Lehmann's bounds on three ¹A₁ levels of two electrons on charges 1, 3/2, 3/2, 3/2 and 3/2 (centred tetrahedron, R = 1.5 bohr)

Two electrons move in the continuum around fixed point charges: X(2), X(3), X(4) and X(5) form a regular tetrahedron, at a distance R from X(1) at its centre, where R = 1.5. In atomic units Ĥ = h₁ + h₂ + 1/r₁₂, with h = −∇²/2 − 1/r_X(1) − (3/2)/r_X(2) − (3/2)/r_X(3) − (3/2)/r_X(4) − (3/2)/r_X(5). Energies omit the Coulomb energy among the centres, 4·(3/2)/1.5 + 6·(9/4)/2.4495 ≈ 9.511. The point group is Td, with X(1) at (0, 0, 0) and X(2) at (0.87, 0.87, 0.87) and the others placed by symmetry. In the sector ¹A₁ (totally symmetric), the levels are E₀ ≤ E₁ ≤ …, with each multiplet counted once. Enclose the lowest few together.

Energy bounds are rounded outwards (lower ones and ρ down, upper ones up), and certified gaps are rounded up. Heights above E₀ and their percentages come from the printed bounds.

The states of h below −1.2 are counted by the eigenvalues above 1 of its Birman–Schwinger kernel. Expanding that in 1425 Sturmians, with a bound on the rest, shows that eigenvalue number 27 is at most 0.961, so there are only 26: 4×a₁ + 5×t₂ + 2×e + t₁. Gaussian orbitals |i⟩ approximate those, and a₁ + t₂ more, marked °, allow for correlation. Bounds on their residuals prove h ≥ Σ eᵢ|i⟩⟨i| − 1.2(1 − P), where P projects on all 30. These are the main ones used below, with their radius about the centre of charge, their mean inverse distance from each kind of centre (which shows where they sit) and their e:

orbital | √⟨r²⟩ | ⟨1/r_X(1)⟩ | ⟨1/r_X(2)⟩ | e
1a₁ | 1.19 | 1.25 | 0.69 | −4.410
1t₂ | 1.64 | 0.71 | 0.74 | −3.491
2a₁ | 1.88 | 1.05 | 0.62 | −2.666
2t₂ | 2.00 | 0.60 | 0.55 | −2.340
3a₁ | 2.7 | 0.45 | 0.49 | −1.784
4a₁ | 3.5 | 0.48 | 0.35 | −1.449
5a₁° | 2.9 | 0.84 | 0.66 | −0.934

Without repulsion a configuration has its bare energy, the sum of its e. A state with an electron outside P is only known to lie above −4.410 − 1.2 = −5.610, a ceiling on every bound from these orbitals. Bazley's projection restores part of the repulsion: by Cauchy–Schwarz, 1/r₁₂ is at least the operator that is (Q r₁₂ Q)⁻¹ on a set Q of configurations and 0 elsewhere, so that replacement lowers every level.

Alone in Q, a configuration is lifted by 1/⟨r₁₂⟩, which is less than its true ⟨1/r₁₂⟩, while the others stay at their bare energies. The lowest few are:

sector | configuration | bare | ⟨r₁₂⟩ | bare + 1/⟨r₁₂⟩ | ⟨1/r₁₂⟩
¹A₁ | (1a₁)² | −4.410 − 4.410 = −8.820 | 1.544 | −8.17 | 0.840
¹A₁ | 1a₁ 2a₁ | −4.410 − 2.666 = −7.076 | 1.957 | −6.57 | 0.794
¹A₁ | (1t₂)² | −3.491 − 3.491 = −6.982 | 1.707 | −6.40 | 0.901
¹A₁ | 1a₁ 3a₁ | −4.410 − 1.784 = −6.194 | 2.780 | −5.83 | 0.450
¹A₁ | 1a₁ 4a₁ | −4.410 − 1.449 = −5.859 | 3.415 | −5.57 | 0.401
¹A₁ | 1t₂ 2t₂ | −3.491 − 2.340 = −5.831 | 2.291 | −5.39 | 0.624
¹A₁ | 1a₁ 5a₁° | −4.410 − 0.934 = −5.344 | 2.731 | −4.98 | 0.571

That projection supplies a ρ ≤ Eₙ. Take the lowest n Ritz functions ψ of K correlated Gaussians, with upper bounds λ and residuals r = (Ĥ − λ)ψ. If their matrix of (Ĥ − x)(Ĥ − ρ) has k negative eigenvalues, then at least k levels lie between x and ρ, so Eₙ₋ₖ > x. That is Lehmann's bound. Even with half its kinetic energy, h is certified to stay above −5.7. So with T the electrons' kinetic energy and any s > 0, Ĥ + c ≥ (T + s)/2 for c = 11.4 + s/2. Dividing the product by Ĥ + c gives a weighted bound, in which (ρ + c)μ takes the place of ‖r‖² when x is near λ, for a certified μ ≥ 2⟨r|(T + s)⁻¹|r⟩. For comparison, "one by one" estimates the gap from applying that to single functions from the top down, each taking as its ρ the better of the result for the level above and Bazley's bound on it.

¹A₁ has 5·6/2 (a₁⊗a₁) + 6·7/2 (t₂⊗t₂) + 2·3/2 (e⊗e) + 1·2/2 (t₁⊗t₁) = 40 configurations. With Q made from the lowest orbitals:

orbitals | size of Q | E₀ ≥ | E₁ ≥ | E₂ ≥ | E₃ ≥
1 | 1 | −8.173 | −7.076 | −6.982 | −6.194
4 | 2 | −8.145 | −7.076 | −6.342 | −6.194
5 | 4 | −8.114 | −6.523 | −6.267 | −6.194
8 | 6 | −8.110 | −6.521 | −6.243 | −6.194
11 | 10 | −8.109 | −6.518 | −6.233 | −5.859
20 | 18 | −8.104 | −6.505 | −6.226 | −5.859
26 | 29 | −8.100 | −6.490 | −6.217 | −5.811
27 | 34 | −8.099 | −6.479 | −6.211 | −5.797
30 | 40 | −8.094 | −6.472 | −6.204 | −5.796

Take n = 3, ρ = −5.796, s = 2 and c = 12.4. In brackets is each Ritz value's gap to its weighted lower bound, with both rounded outwards:

K | λ₀ | λ₁ | λ₂ | seconds
3 | −7.868 (2.568) | −6.202 (2.804) | −5.930 (2.721) | 0.7
6 | −8.004 (0.419) | −6.318 (1.946) | −6.059 (1.664) | 1.7
12 | −8.045 (0.102) | −6.371 (0.815) | −6.111 (0.794) | 3.8
24 | −8.058 (0.024) | −6.397 (0.124) | −6.134 (0.267) | 11
48 | −8.0608 (0.0043) | −6.401 (0.022) | −6.139 (0.052) | 35
96 | −8.06128 (0.00057) | −6.4026 (0.0028) | −6.1407 (0.0051) | 140

At K = 96, the certified gaps compare with the estimates from the matrix's diagonal alone:

level | ‖r‖²/(ρ − λ) | unweighted gap | μ(ρ + c)/(ρ − λ) | weighted gap | one by one
E₀ | 0.182/2.26528 ≈ 0.080 | 0.082 | 0.000192·6.604/2.26528 ≈ 0.00056 | 0.00057 | 0.00070
E₁ | 0.192/0.6066 ≈ 0.32 | 0.48 | 0.000249·6.604/0.6066 ≈ 0.0027 | 0.0028 | 0.0061
E₂ | 0.244/0.3447 ≈ 0.71 | 0.56 | 0.000262·6.604/0.3447 ≈ 0.0050 | 0.0051 | 0.0050

level | leading configurations (uncertified) | best enclosure | height above E₀
E₀ | (1a₁)² 96% | [−8.06185, −8.06128] | —
E₁ | 1a₁ 2a₁ 77%, (1t₂)² 14% | [−6.4054, −6.4026] | [1.65588, 1.65925] (±0.10%)
E₂ | (1t₂)² 74%, 1a₁ 2a₁ 12% | [−6.1458, −6.1407] | [1.91548, 1.92115] (±0.15%)